CO₃²⁹⁺ as a zigzag, lowest π state: a lower bound from the local energy, built term by term

An electron moves around these fixed nuclei, with positions (x, y, z) in bohr:
  1: charge 6 at (1.75, 0.61, 0)
  2: charge 8 at (0.85, −0.21, 0)
  3: charge 8 at (−0.35, 0.39, 0)
  4: charge 8 at (−1.25, −0.43, 0)
E is the lowest level that is odd in z. In atomic units, without the constant repulsion between the nuclei, H = −∇²/2 + V, where V is the sum over the nuclei of −(charge)/(distance from the nucleus). The lowest such state is χ = z times a positive function, as it has no nodes beyond those that its symmetry forces. Since ∇²χ = 0, ∇²(χf) = χΔf, where Δf = ∇²f + 2∇χ·∇f/χ.
A variational calculation with many Gaussians gives E ≈ −23.25 (computed). The task is to prove a lower bound without a basis set.

Terms that are alike share a coefficient, and are written as sums:
  Σ is over all the nuclei
  Σ_A is over nucleus 1
  Σ_B is over nucleus 2
  Σ_C is over nucleus 3
  Σ_D is over nucleus 4
  Σ_K is over the pair (1, 2), 1.2 apart
  Σ_L is over the pair (3, 4), 1.2 apart
  Σ_M is over the pair (2, 3), 1.3 apart
Inside a sum, a is the electron's distance from the first nucleus and b from the second. So |∇a| = 1 and Δa = 4/a, and c = ∇a·∇b is the cosine of the angle between the directions to the two nuclei. Also r² = x² + y² + z².

The local energy of φ = χ exp(−S) is
  W = Hφ/φ = V + ΔS/2 − |∇S|²/2.
For any state ψ of this symmetry, integration by parts gives ⟨ψ|H − W|ψ⟩ = ∫|∇ψ − ψ∇φ/φ|²/2 ≥ 0, so E ≥ inf W (Barta's inequality). Here S must be finite inside the region. It may have cusps, but no kink across a surface, which would add a delta function to W. W is concave in the coefficients of S, so optimizing them is a convex problem with one constraint for each configuration, and only a few constraints are active. Adding a multiple of f to S changes W at the rate Δf/2 − ∇S·∇f. It can raise the best bound by at most its coefficient times the sum of these rates, weighted by the active constraints' Lagrange multipliers. Limits are for ε → 0⁺. Where W diverges, the constraint is that its leading coefficient is not negative, and the rates are those of that coefficient. The rates use the printed coefficients. Multipliers and optimized values are only computed. The multipliers add up to 1, apart from those where W diverges, and negligible ones are left out. “Proved” means that W ≥ the bound was verified for all configurations by interval arithmetic on boxes, with 1/r as a coordinate far away, and with each pole bounded through its coefficient. Proved bounds are rounded down, and the gaps and their percentages come from the bounds and E as printed.

Start with S = α Σ_A(a) + β Σ_B(a) + γ Σ_C(a) + δ Σ_D(a), a product of orbitals on all the nuclei. W's poles at the nuclei must not be negative, so α ≥ 3, β ≥ 4, γ ≥ 4 and δ ≥ 4. But far away all the ∇a are parallel, so |∇S|² tends to at least 225, and the best bound is only −225/2. S needs each cusp only near its own nucleus.

Each new term comes from a scan of simple ones, with additive constants sized from the variational calculation. Every candidate in turn is added, with all the coefficients roughly optimized, and one is picked by how close its bound comes to the computed E, with a penalty for a long formula. The other candidates shown are sampled afterwards, favouring those that gain, but leaving out any that beat it or nearly tie. Pairs of the candidates shown are tried too, though some may be skipped. A pair is kept only if it looks clearly better than those tried that include the term picked and have no tiny coefficient. The search also tries dropping a term that it added earlier. These tries are reported only when they are adopted.

Round 1. About 360 candidates are tried for a term ηf, including these:
  f = Σ_M(ab/(0.2 + a + b)), Δf = Σ_M(4a/(b(0.2 + a + b)) + 4b/(a(0.2 + a + b)) + 2c/(0.2 + a + b) − 2a(3 + c)/(0.2 + a + b)² − 2b(3 + c)/(0.2 + a + b)² + 4ab(1 + c)/(0.2 + a + b)³).
  f = ln(Σ(exp(−3a))), for which, with m for the sum, ∇m = Σ((−3 exp(−3a))∇a), Δm = Σ((9 − 12/a) exp(−3a)) and Δf = Δm/m − |∇m|²/m².
  f = 1/(0.3 + r²), Δf = 8r²/(0.3 + r²)³ − 10/(0.3 + r²)².
  f = 1/(1 + r²), Δf = 8r²/(1 + r²)³ − 10/(1 + r²)².
  f = ln(Σ_A(exp(−8a)) + Σ_B(exp(−8a)) + 2 Σ_C(exp(−8a)) + Σ_D(exp(−8a))).
  f = Σ_K(b/(0.5 + a)), Δf = Σ_K(4/(b(0.5 + a)) − 4b/(a(0.5 + a)²) − 2c/(0.5 + a)² + 2b/(0.5 + a)³).
With all the coefficients optimized again:
  f | best η | bound
  Σ_M(ab/(0.2 + a + b)) | 8.9 | −35.0
  ln(Σ(exp(−3a))) | −1.3 | −24.2
  1/(0.3 + r²) | no gain (meaning under about 1% of what is left to gain)
  1/(1 + r²) | no gain
  ln(Σ_A(exp(−8a)) + Σ_B(exp(−8a)) + 2 Σ_C(exp(−8a)) + Σ_D(exp(−8a))) | −0.42 | −29.7
  Σ_K(b/(0.5 + a)) | −1.6 | −94.0
Keep ln(Σ(exp(−3a))), so that S = α Σ_A(a) + β Σ_B(a) + γ Σ_C(a) + δ Σ_D(a) + η ln(Σ(exp(−3a))).
With η = −1.33, δ = 0.7, γ = 0.27, β = 0.33 and α = 0.43, E ≥ −24.21 is proved, which leaves a gap of 0.96 to the computed E.
At the optimum, the active constraints are:
  (1) (−0.07, −0.08, 0.4), 0.68 from nucleus 3: multiplier 0.46
  (2) (−0.65, 0.63, 0), 0.38 from nucleus 3: multiplier 0.31
  (3) (0.4, 0.4, 0), 0.75 from nucleus 3: multiplier 0.13
  (4) (1.2, −0.3, 0), 0.36 from nucleus 2: multiplier 0.1

Round 2. About 350 candidates are tried for a term ζf, including these:
  f = Σ_M((a − b)⁴), Δf = Σ_M(16(a − b)³/a − 16(a − b)³/b + 24(1 − c)(a − b)²).
  f = Σ_A(1/(1 + a²)), Δf = Σ_A(8a²/(1 + a²)³ − 10/(1 + a²)²).
  f = ln(Σ_A(exp(−8a)) + Σ_B(exp(−8a)) + Σ_C(exp(−8a)) + 30 Σ_D(exp(−8a))).
  f = ln(Σ_A(exp(−2a)) + Σ_B(exp(−2a)) + 2 Σ_C(exp(−2a)) + Σ_D(exp(−2a))).
With all the coefficients optimized again:
  f | rates at (1), (2), (3), (4) | weighted sum | best ζ | bound
  Σ_M((a − b)⁴) | 1.9, −37, 0.0012, −42 | −15 | −0.032 | −23.92
  Σ_A(1/(1 + a²)) | 0.020, 0.32, −0.66, −0.95 | −0.072 | −0.76 | −24.16
  ln(Σ_A(exp(−8a)) + Σ_B(exp(−8a)) + Σ_C(exp(−8a)) + 30 Σ_D(exp(−8a))) | 8.0, −1.4, 12, −7.4 | 4.1 | 0.033 | −24.14
  ln(Σ_A(exp(−2a)) + Σ_B(exp(−2a)) + 2 Σ_C(exp(−2a)) + Σ_D(exp(−2a))) | 0.26, −0.27, −1.8, −0.77 | −0.28 | −1.5 | −23.90
Keep ln(Σ_A(exp(−2a)) + Σ_B(exp(−2a)) + 2 Σ_C(exp(−2a)) + Σ_D(exp(−2a))), so that S = α Σ_A(a) + β Σ_B(a) + γ Σ_C(a) + δ Σ_D(a) + η ln(Σ(exp(−3a))) + ζ ln(Σ_A(exp(−2a)) + Σ_B(exp(−2a)) + 2 Σ_C(exp(−2a)) + Σ_D(exp(−2a))).
With ζ = −1.5, η = −0.5, δ = 0.5, γ = 0, β = 0.33 and α = 0.24, E ≥ −23.92 is proved, which leaves a gap of 0.67.
At the optimum, the active constraints are:
  (1) (−0.18, −0.04, 0.47), 0.66 from nucleus 3: multiplier 0.46
  (2) (−0.6, 0.67, 0), 0.38 from nucleus 3: multiplier 0.28
  (3) (0.87, −0.01, 0.33), 0.39 from nucleus 2: multiplier 0.26

Round 3. About 350 candidates are tried for a term κf, including these:
  f = x/(0.1 + r²)², Δf = 24r²x/(0.1 + r²)⁴ − 28x/(0.1 + r²)³.
  f = Σ_K((a − b)³), Δf = Σ_K(−12a²/b + 48a + 12b²/a − 48b − 12ac + 12bc).
  f = ln(Σ_A(exp(−2a)) + 0.2 Σ_B(exp(−2a)) + Σ_C(exp(−2a)) + Σ_D(exp(−2a))).
One more from the sample is left out, because its weighted sum of rates is unreliable.
With all the coefficients optimized again:
  f | rates at (1), (2), (3) | weighted sum | best κ | bound
  x/(0.1 + r²)² | −6.3, −7.9, 2.9 | −4.4 | no gain
  Σ_K((a − b)³) | −1.9, 2.1, 5.6 | 1.2 | 0.055 | −23.86
  ln(Σ_A(exp(−2a)) + 0.2 Σ_B(exp(−2a)) + Σ_C(exp(−2a)) + Σ_D(exp(−2a))) | 1.15, −0.111, −1.06 | 0.22 | 1.2 | −23.73
Keep ln(Σ_A(exp(−2a)) + 0.2 Σ_B(exp(−2a)) + Σ_C(exp(−2a)) + Σ_D(exp(−2a))), so that S = α Σ_A(a) + β Σ_B(a) + γ Σ_C(a) + δ Σ_D(a) + η ln(Σ(exp(−3a))) + ζ ln(Σ_A(exp(−2a)) + Σ_B(exp(−2a)) + 2 Σ_C(exp(−2a)) + Σ_D(exp(−2a))) + κ ln(Σ_A(exp(−2a)) + 0.2 Σ_B(exp(−2a)) + Σ_C(exp(−2a)) + Σ_D(exp(−2a))).
With κ = 1.2, ζ = −3.7, η = 0.1, δ = 0.9, γ = −0.31, β = −0.17 and α = 0.8, E ≥ −23.75 is proved, which leaves a gap of 0.50.
At the optimum, the active constraints are:
  (1) (−0.24, −0.17, 0.45), 0.73 from nucleus 3: multiplier 0.5
  (2) (0.83, 0.02, 0.38), 0.44 from nucleus 2: multiplier 0.27
  (3) (−0.41, 0.64, 0), 0.26 from nucleus 3: multiplier 0.18
  (4) (−1.8, −0.2, 0), 0.60 from nucleus 4: multiplier 0.05

Round 4. The term ln(Σ(exp(−3a))) now adds little, as the others alone can reach −23.75.
Drop it, so that S = α Σ_A(a) + β Σ_B(a) + γ Σ_C(a) + δ Σ_D(a) + ζ ln(Σ_A(exp(−2a)) + Σ_B(exp(−2a)) + 2 Σ_C(exp(−2a)) + Σ_D(exp(−2a))) + κ ln(Σ_A(exp(−2a)) + 0.2 Σ_B(exp(−2a)) + Σ_C(exp(−2a)) + Σ_D(exp(−2a))).
With κ = 1, ζ = −3.3, δ = 0.8, γ = −0.2, β = −0.06 and α = 0.7, E ≥ −23.77 is proved, which leaves a gap of 0.52.
At the optimum, the active constraints are:
  (1) (−0.22, −0.13, 0.44), 0.69 from nucleus 3: multiplier 0.58
  (2) (−0.44, 0.67, 0), 0.29 from nucleus 3: multiplier 0.26
  (3) (0.93, −0.02, 0.4), 0.45 from nucleus 2: multiplier 0.16

Round 5. About 350 candidates are tried for a term ηf, including these:
  f = ln(10 Σ_A(exp(−5a)) + Σ_B(exp(−5a)) + Σ_C(exp(−5a)) + Σ_D(exp(−5a))).
  f = ln(Σ_A(exp(−3a)) + Σ_B(exp(−3a)) + Σ_C(exp(−3a)) + 0.7 Σ_D(exp(−3a))).
  f = Σ_L(b/(2 + a)), Δf = Σ_L(4/(b(2 + a)) − 4b/(a(2 + a)²) − 2c/(2 + a)² + 2b/(2 + a)³).
  f = Σ_K(ln(1 + (a − b)²)), Δf = Σ_K(8(a − b)/(a(1 + (a − b)²)) − 8(a − b)/(b(1 + (a − b)²)) + 4(1 − c)/(1 + (a − b)²) + 8(a − b)²(c − 1)/(1 + (a − b)²)²).
  f = Σ_L(a/(2 + b)), Δf = Σ_L(4/(a(2 + b)) − 4a/(b(2 + b)²) − 2c/(2 + b)² + 2a/(2 + b)³).
  f = ln(Σ(a)), for which, with m for the sum, ∇m = Σ((1)∇a), Δm = Σ(4/a) and Δf = Δm/m − |∇m|²/m².
  f = (x³ − 3xy²)/(1 + r²)³, Δf = −66x³/(1 + r²)⁴ + 198xy²/(1 + r²)⁴ + 48r²x³/(1 + r²)⁵ − 144r²xy²/(1 + r²)⁵.
With all the coefficients optimized again:
  f | rates at (1), (2), (3) | weighted sum | best η | bound
  ln(10 Σ_A(exp(−5a)) + Σ_B(exp(−5a)) + Σ_C(exp(−5a)) + Σ_D(exp(−5a))) | 5.4, −9.2, 0.86 | 0.88 | 0.083 | −23.70
  ln(Σ_A(exp(−3a)) + Σ_B(exp(−3a)) + Σ_C(exp(−3a)) + 0.7 Σ_D(exp(−3a))) | 2.6, −4.9, −0.63 | 0.13 | 0.15 | −23.73
  Σ_L(b/(2 + a)) | 0.50, −1.1, −0.25 | −0.036 | −0.43 | −23.74
  Σ_K(ln(1 + (a − b)²)) | −1.22, 1.80, 1.80 | 0.048 | 0.52 | −23.73
  Σ_L(a/(2 + b)) | −0.28, 0.55, −0.059 | −0.029 | −0.90 | −23.73
  ln(Σ(a)) | 0.15, −0.67, 0.063 | −0.077 | −0.24 | −23.73
  (x³ − 3xy²)/(1 + r²)³ | −0.21, −2.2, −0.64 | −0.80 | −0.26 | −23.64
Keep (x³ − 3xy²)/(1 + r²)³, so that S = α Σ_A(a) + β Σ_B(a) + γ Σ_C(a) + δ Σ_D(a) + ζ ln(Σ_A(exp(−2a)) + Σ_B(exp(−2a)) + 2 Σ_C(exp(−2a)) + Σ_D(exp(−2a))) + κ ln(Σ_A(exp(−2a)) + 0.2 Σ_B(exp(−2a)) + Σ_C(exp(−2a)) + Σ_D(exp(−2a))) + η(x³ − 3xy²)/(1 + r²)³.
With η = −0.26, κ = 0.9, ζ = −3.2, δ = 0.84, γ = −0.27, β = 0.007 and α = 0.66, E ≥ −23.66 is proved, which leaves a gap of 0.41.

So far, S = 0.66 Σ_A(a) + 0.007 Σ_B(a) − 0.27 Σ_C(a) + 0.84 Σ_D(a) − 3.2 ln(Σ_A(exp(−2a)) + Σ_B(exp(−2a)) + 2 Σ_C(exp(−2a)) + Σ_D(exp(−2a))) + 0.9 ln(Σ_A(exp(−2a)) + 0.2 Σ_B(exp(−2a)) + Σ_C(exp(−2a)) + Σ_D(exp(−2a))) − 0.26(x³ − 3xy²)/(1 + r²)³
gives E ≥ −23.66. The gap is 1.8% of the binding energy, −E.

The search went further. Those steps are left out, as each gained little or was not proved, but they did lead to a better bound. The best one proved is E ≥ −23.62, which leaves a gap of 0.37, and comes from
  S = 0.61 Σ_A(a) + 0.33 Σ_B(a) − 0.146 Σ_C(a) + 0.75 Σ_D(a) − 3.14 ln(Σ_A(exp(−2a)) + Σ_B(exp(−2a)) + 2 Σ_C(exp(−2a)) + Σ_D(exp(−2a))) + 0.9 ln(Σ_A(exp(−2a)) + 0.2 Σ_B(exp(−2a)) + Σ_C(exp(−2a)) + Σ_D(exp(−2a))) − 0.25(x³ − 3xy²)/(1 + r²)³ − 0.6 Σ_K(ab/(0.5 + a + b)).